How a potential on C6 polarizes the rest of o-xylylene

o-Xylylene, C₈H₈, is the planar ring C(CH₂)–C(CH₂)–CH–CH–CH–CH, numbered 1 to 6 in that order, with C7 on C1 and C8 on C2. The ring atoms lie on a circle in the yz plane, with z pointing from its centre to the middle of C1–C2 and numbers increasing from +z towards +y, and outside bonds are radial (120° angles within substituents). Its bonds, and their symmetric copies, are C1–C2 = 1.52, C2–C3 = 1.46, C3–C4 = 1.36, C4–C5 = 1.45, C1–C7 = 1.36 and C–H = 1.09 Å. Ĥ is the Coulomb Hamiltonian of 8 π electrons (48 more are frozen) in 8 orbitals: π₁² π₂² π₃² π₄² of Hartree–Fock (RHF) in cc-pVDZ, and the 4 virtual π combinations closest to the STO-3G space. Its rounded integrals define a finite-basis problem, not the continuum one. Energies are in Eh, with totals counted from E(RHF) = −307.559 Eh. The Fock levels are π₁ −0.504 (18% each on C1 and C2), π₂ −0.387 (19% each on C3 and C6), π₃ −0.386 (21% each on C4 and C5), π₄ −0.261 (22% each on C7 and C8), π₅ 0.143 (21% each on C7 and C8), π₆ 0.299 (20% each on C3 and C6), π₇ 0.301 (21% each on C4 and C5) and π₈ 0.472 (19% each on C1 and C2). Percentages are uncertified weights of orbitals on atoms and, below, of vectors in excitations i → a of the RHF determinant (only the largest are listed).

ψ is the lowest of 900 ¹A₁ states (in C₂v), with energy E₀. Let O_b be the number of π electrons on atom b, in Löwdin-orthogonalized projections of the valence STO-3G functions. Adding −εO_a to Ĥ, where a is C6, changes ⟨O_b⟩ by εR_b to first order. Bound R_b, first when b is C4. Bounds are rounded outwards. Widths are taken from the printed bounds; other table entries, intermediate steps and diagnostics use unrounded values.

As an exception, the self-response's ratio to the uncoupled one comes from the printed numbers. Its range is rounded outwards.

R_b = 2⟨f|K⁻¹|g⟩, where K = Ĥ − E₀, and f and g are the parts of O_aψ and O_bψ orthogonal to ψ. An untimed diagonalization, then verified, supplies ψ and the gap in K ⪰ Δ for each symmetry in which f has a part:
symmetry | states | lowest state | Δ | f consists of | ‖f‖ | ‖g‖ | ⟨f, g⟩
¹A₁ | 899 | 31% π₄² → π₅² | 0.249 | 23% π₁ → π₆ and 23% π₂ → π₈ | 0.3956 | 0.3703 | −0.1259
¹B₂ | 864 | 42% π₄ → π₅ | 0.282 | 27% π₂ → π₆ and 16% π₄ → π₆ | 0.4273 | 0.4513 | 0.1321

For any x and y, with residuals r = f − Kx and s = g − Ky, J = ⟨f, y⟩ + ⟨x, s⟩ is off by ⟨r|K⁻¹|s⟩. As ‖2K⁻¹ − 1/Δ‖ ≤ 1/Δ, R_b lies in 2J + (⟨r, s⟩ ± ‖r‖‖s‖)/Δ, summed over symmetries (Barnsley–Robinson). With x = y = 0 this is (−0.1259 ± 0.3956×0.3703)/0.249 + (0.1321 ± 0.4273×0.4513)/0.282 ≈ [−1.31, 1.24]. Taking x = f/ω, with f's mean excitation energy ω = 0.568 and 0.487, and y likewise, gives 0.0488 + (−0.002520 ± 0.05444×0.06186)/0.249 + (0.01101 ± 0.1202×0.1014)/0.282 ≈ [0.02, 0.14]. Later rows make J stationary in larger spaces: the span of O_cψ over all atoms c, or excitations of the determinant. Widths are relative to the uncertified R_b = 0.0896.
x and y | dimension | ms | 2J | centre shift | ± | R_b | relative width | R_a
x = y = 0 | 0 | 6 | 0 | −0.037 | 1.272 | [−1.31, 1.24] | 2850% | [0.00, 2.56]
x ∝ f, y ∝ g | 2 | 8 | 0.049 | 0.029 | 0.057 | [0.02, 0.14] | 134% | [1.30, 1.43]
span of all O_cψ | 7 | 7 | 0.053 | 0.0285 | 0.0429 | [0.038, 0.125] | 97% | [1.319, 1.413]
singles | 16 | 43 | 0.094 | −0.049 | 0.651 | [−0.61, 0.70] | 1460% | [1.03, 2.36]
up to doubles | 152 | 13 | 0.083 | −0.028 | 0.602 | [−0.55, 0.66] | 1350% | [1.07, 2.29]
up to triples | 568 | 15 | 0.092 | −0.013 | 0.068 | [0.01, 0.15] | 156% | [1.35, 1.49]
up to quadruples | 1194 | 27 | 0.09 | −0.007 | 0.05 | [0.03, 0.14] | 123% | [1.35, 1.46]
up to quintuples | 1610 | 41 | 0.08966 | −0.00043 | 0.00143 | [0.0878, 0.0907] | 3.2% | [1.3697, 1.3727]

2J is no bound off the diagonal: it is too high in the row 'singles' and too low in 'x ∝ f, y ∝ g'. The 7 vectors made from the correlated ψ give an interval 14 times narrower than the 152 excitations of the determinant.

For all atoms, beside the uncertified sum over uncoupled RHF orbitals:
b | bonds from C6 | ⟨f, g⟩ | uncoupled | x ∝ f, y ∝ g | span of all O_cψ | up to quintuples | first of all the trial spaces to fix the sign
C6 | 0 | 0.3391 | 1.521 | [1.30, 1.43] | [1.319, 1.413] | [1.3697, 1.3727] | x ∝ f, y ∝ g
C1 | 1 | −0.0593 | −0.097 | [−0.23, −0.11] | [−0.200, −0.141] | [−0.1689, −0.1659] | x ∝ f, y ∝ g
C5 | 1 | −0.2580 | −1.204 | [−1.10, −0.97] | [−1.083, −0.996] | [−1.0468, −1.0438] | x ∝ f, y ∝ g
C2 | 2 | 0.0010 | 0.001 | [−0.05, 0.07] | [−0.019, 0.040] | [0.0062, 0.0092] | up to quintuples
C4 | 2 | 0.0062 | 0.035 | [0.02, 0.14] | [0.038, 0.125] | [0.0878, 0.0907] | x ∝ f, y ∝ g
C7 | 2 | −0.0013 | 0.045 | [−0.05, 0.08] | [−0.013, 0.051] | [0.0219, 0.0249] | up to quintuples
C3 | 3 | −0.0260 | −0.265 | [−0.31, −0.17] | [−0.287, −0.192] | [−0.2496, −0.2466] | x ∝ f, y ∝ g
C8 | 3 | −0.0017 | −0.036 | [−0.09, 0.05] | [−0.059, 0.005] | [−0.0323, −0.0293] | up to quintuples

The signs provably alternate with the number of bonds. By the best bounds on R_a, the self-response is 0.90 to 0.91 times the uncoupled one.